A ground-state bootstrap for a spin-½ chain with XXZ and ZXZ terms

Each site n ∈ ℤ has a spin ½, with Pauli matrices Xₙ, Yₙ, Zₙ, and

H = Σₙ [XₙXₙ₊₁Zₙ₊₂ + ZₙXₙ₊₁Zₙ₊₂].

Without a trial state, bound ⟨XₙXₙ₊₁Zₙ₊₂⟩ and the energy per site, e, in every translation-invariant ground state.

Bounds are rounded outwards (lower ones down, upper ones up). Widths and percentages come from the printed bounds.

A ground state is stationary and no local operator A can lower its energy, so ⟨[H, A]⟩ = 0 and ⟨A†[H, A]⟩ ≥ 0. Here

[H, Xₙ] = 2i(Xₙ₋₂Xₙ₋₁Yₙ + Zₙ₋₂Xₙ₋₁Yₙ + YₙXₙ₊₁Zₙ₊₂),
[H, Yₙ] = 2i(−Xₙ₋₂Xₙ₋₁Xₙ − Zₙ₋₂Xₙ₋₁Xₙ + Xₙ₋₁ZₙZₙ₊₁ + Zₙ₋₁ZₙZₙ₊₁ − XₙXₙ₊₁Zₙ₊₂ + ZₙXₙ₊₁Zₙ₊₂),
[H, Zₙ] = 2i(−Xₙ₋₁YₙZₙ₊₁ − Zₙ₋₁YₙZₙ₊₁ − YₙXₙ₊₁Zₙ₊₂).

A semidefinite program over locally translation-invariant density matrices on three spins gives only ⟨XₙXₙ₊₁Zₙ₊₂⟩ ≤ 1. Each line adds one equation, or the real part of one inequality, rescaled and with its strings translated to the origin. It was picked for its gain and brevity, from up to 12 violated ones tried at that step. Its value at the previous optimum and the program's new bound follow. Any last steps that gained almost nothing are left out.
- A = X₁Z₂: ⟨3X₁X₂Z₃ + Z₁X₂Z₃⟩ ≤ 0 (was 3.00), and now ⟨XₙXₙ₊₁Zₙ₊₂⟩ ≤ 0.317.
- A = 3X₁Z₂ − Z₁Z₂: ⟨3X₁X₂X₃ + 26X₁X₂Z₃ + 3X₁Z₂Z₃ + 3Z₁X₂X₃ + 8Z₁X₂Z₃ + 3Z₁Z₂Z₃⟩ ≤ 0 (was 0.63), and still ⟨XₙXₙ₊₁Zₙ₊₂⟩ ≤ 0.317.
- A = Z₂ + iY₁Z₂: ⟨X₁X₂X₃ − 6X₁X₂Z₃ − X₁Z₂Z₃ + Z₁X₂X₃ − 2Z₁X₂Z₃ − Z₁Z₂Z₃⟩ ≥ 0 (was −0.32), and still ⟨XₙXₙ₊₁Zₙ₊₂⟩ ≤ 0.317.
- A = Y₁: ⟨X₁X₂X₃ + X₁X₂Z₃ − X₁Z₂Z₃ + Z₁X₂X₃ − Z₁X₂Z₃ − Z₁Z₂Z₃⟩ = 0 (was 1.90), and now ⟨XₙXₙ₊₁Zₙ₊₂⟩ ≤ 0.142.

Starting afresh from e ≤ 1.415:
- A = Y₁: ⟨X₁X₂Z₃ + Z₁X₂Z₃⟩ ≤ 0 (was 1.41), and now e ≤ 0.001.
The short conditions tried left ⟨XₙXₙ₊₁Zₙ₊₂⟩ ≥ −1 almost or wholly unchanged.

The state may be averaged over complex conjugation and over the Pauli strings that commute with H, which settles many equations. With the remaining ones that fit the window (for single strings A within it), and the inequalities of all A on k adjacent spins, the bounds are as follows. Widths are those of e, relative to the estimate |e| ≈ 1.14867 from the trial state below.

spins | k | equations | ⟨XₙXₙ₊₁Zₙ₊₂⟩ | e | width / |e| | time
3 | 2 | 1 | −1 to 0.088 | −1.415 to 0.001 | 123% | 0.05 s
4 | 2 | 1 | −0.708 to 0.082 | −1.169 to 0.001 | 102% | 0.06 s
5 | 3 | 2 | −0.400 to −0.249 | −1.1548 to −1.007 | 13% | 0.2 s
6 | 4 | 28 | −0.289 to −0.260 | −1.1548 to −1.141 | 1.2% | 4 s

A matrix-product state of bond dimension 32 has ⟨XₙXₙ₊₁Zₙ₊₂⟩ = −0.2689 and proves e ≤ −1.14867. On six spins:

conditions | ⟨XₙXₙ₊₁Zₙ₊₂⟩
equations only | −0.523 to 0.523
equations, k = 1 | −0.523 to 0.232
equations, k = 2 | −0.523 to 0.069
equations, k = 3 | −0.331 to −0.258
equations, k = 4 | −0.289 to −0.260
e ≤ −1.14867 only | −0.339 to −0.236
equations, k = 4, e ≤ −1.14867 | −0.289 to −0.267

The interval from commutators, of width 0.029, is 3.6 times narrower than the one from the trial energy, of width 0.103. On six spins positivity alone gives e ≥ −1.1548, and commutators add nothing to these digits. Without a trial state, the best bounds are −0.289 ≤ ⟨XₙXₙ₊₁Zₙ₊₂⟩ ≤ −0.260 and −1.1548 ≤ e ≤ −1.141. They come from the first table's row for six spins. The programs' certificates are not printed.